Delsarte–Yudin bounds for 90 particles on the sphere S⁷ with the long-range repulsion −r

N = 90 classical particles lie on the unit sphere in ℝ⁸, and r is the chord between two. The energy E sums −r over all 4005 pairs, and E₀ is its minimum.

Bounds are rounded outwards (lower ones down, upper ones up). Gaps come from the printed bounds, and shares of the gap are rounded so that they add up.

With t = x·y = 1 − r²/2, a pair has f(t) = −(2 − 2t)^(1/2). The zonal polynomials of S⁷ are P₁ = t, P₂ = (8t² − 1)/7, P₃ = (10t³ − 3t)/7, P₄ = (40t⁴ − 20t² + 1)/21, P₅ = (56t⁵ − 40t³ + 5t)/21, P₆ = (896t⁶ − 840t⁴ + 180t² − 5)/231, … By the addition theorem, each structure factor S_k = 1 + (1/45) Σ_pairs P_k(t) is a sum of squares. For h = Σ c_k P_k,
E = 4050 c₀ − 45 h(1) + Σ_pairs (f − h) + 45 Σ_(k≥1) c_k S_k,
so E₀ ≥ 4050 c₀ − 45 h(1) if h ≤ f and c₁, c₂, … ≥ 0.

Where should h touch f? The uniform moments are ⟨t^j⟩ = 0, 1/8, 0, 3/80, 0, 1/64, … If S₁ to S_m vanished, a particle's 89 partners would have Σ t^j = 90⟨t^j⟩ − 1 = −1, 41/4, −1, 19/8, −1, 13/32, … up to j = m. Rule m, the Gauss or Radau quadrature for these sums, puts w partners at each root t of a polynomial. As f's derivatives are nonnegative, its Hermite interpolant there is an h ≤ f. Each has c_k ≥ 0, and proves E₀ ≥ 45 Σ w f. The last column is the rule's own 1 + Σ w P_(m+1)(t), which no real configuration can make negative. All entries are calculated from the unrounded t and w.
m | polynomial | t (w) | f(t) | lower bound | S_(m+1)
1 | 89t + 1 | −0.011 (89) | −1.422 | −5695.7 | −12
2 | (t + 1)(352t − 37) | −1 (9.37), 0.105 (79.63) | −2.000, −1.338 | −5637.2 | −12
3 | 324t² + 28t − 37 | −0.384 (40.32), 0.297 (48.68) | −1.664, −1.185 | −5615.27 | −2.1
4 | (t + 1)(370t² − 18t − 37) | −1 (1.47), −0.293 (46.37), 0.341 (41.15) | −2.000, −1.608, −1.148 | −5613.454 | −1.0
5 | 230t³ + 140t² − 41t − 14 | −0.738 (5.45), −0.229 (45.85), 0.359 (37.7) | −1.865, −1.568, −1.132 | −5613.132 | 2.2
At m = 6, the rule has a root outside (−1, 1). Rule 5 has S₇ = 2.2, S₈ = −0.013, S₉ = 0.48, S₁₀ = 1.4, S₁₁ = 1.1.

For an explicit h of degree 5, round the nodes to −0.75, −0.75, −0.25, −0.25, 0.35, 0.35 (doubled where h is tangent). Calculated unrounded and shown to 6 decimals, f's divided differences are
order 0: −1.870829, −1.870829, −1.581139, −1.581139, −1.140175, −1.140175
order 1: 0.534522, 0.57938, 0.632456, 0.734939, 0.877058
order 2: 0.089714, 0.106152, 0.170806, 0.236865
order 3: 0.032874, 0.058777, 0.110099
order 4: 0.023548, 0.046657
order 5: 0.021008
h = −1.870829 + 0.534522(t + 0.75) + 0.089714(t + 0.75)² + 0.032874(t + 0.75)²(t + 0.25) + 0.023548(t + 0.75)²(t + 0.25)² + 0.021008(t + 0.75)²(t + 0.25)²(t − 0.35)
= −1.41428 + 0.706725t + 0.17739t² + 0.09415t³ + 0.058211t⁴ + 0.021008t⁵
= −1.389923 + 0.737596 P₁ + 0.180684 P₂ + 0.076409 P₃ + 0.030561 P₄ + 0.007878 P₅.
Here f − h = (t + 0.75)²(t + 0.25)²(t − 0.35)² f⁽⁶⁾(ξ)/720 ≥ 0, h(1) = −0.3568 and E₀ ≥ −5613.14.

Rule 5 violates S₈ ≥ 0. Linear programs go further, with h ≤ f proved in interval arithmetic.
degree | k > 5 held at S_k ≈ 0 | nearest shells t (w) with w ≥ 0.01, uncertified | lower bound | next S_k ≤ −0.002 (k ≤ 20) | seconds
8 | 8 | −0.737 (5.46), −0.229 (45.83), 0.359 (37.7) | −5613.132 | – | 0.04

The best of 589 numerical descents has, numerically, 3 kinds of site (54 + 18 + 18), with t from −1 to 0.461. Its verified energy gives −5613.132 ≤ E₀ ≤ −5612.951. Random positions average −5564.26, so the correlation energy (the amount that the upper bound saves) is 48.69. Relative to the correlation energy, the gap is 170% at degree 1, 50% at 2, 4.8% at 3, 1.0% at 4, 0.37% at 5 and 0.37% at 8.

Of the remaining gap of 0.181, Σ (f − h) supplies 80.6% (all shares are uncertified, and from unrounded values). Here the trial's pairs are assigned to the relaxed optimum's nearest shell in t:
r | partners, relaxed | partners, trial | share of gap
1.132 | 37.7 | 40 | 55.2%
1.568 | 45.8 | 48 | 25.4%
1.864 | 5.46 | 0 | 0%
2.000 | 0.0084 | 1 | under 0.1%
The S_k supply 19.4%. Forbidding P_k at degree 8 adds the last column to the relative gap. A 0 means zero within the solvers' tolerance.
k | c_k | relaxed S_k | trial S_k | share of gap | loss
1 | 0.738 | 0 | 0 | 0% | 2700%
2 | 0.181 | 0 | 4.4×10⁻⁷ | under 0.1% | 159%
3 | 0.0766 | 0 | 0 | 0% | 41%
4 | 0.0308 | 0 | 0.00014 | 0.1% | 4.4%
5 | 0.00791 | 0 | 0 | 0% | 0.65%
6 | 0 | 2.2 | 3.2 | 0% | 0
7 | 0 | 2.2 | 0 | 0% | 0
8 | 0.000457 | 0 | 1.7 | 19.3% | 0.00054%

No slack term can exceed the gap, so a ground state has every r ≥ 0.2 (by interval bounds on the last f − h; the trial's least is 1.038) and S₁ ≤ 0.181/(45c₁) ≤ 0.0055, or |Σx| ≤ 0.71.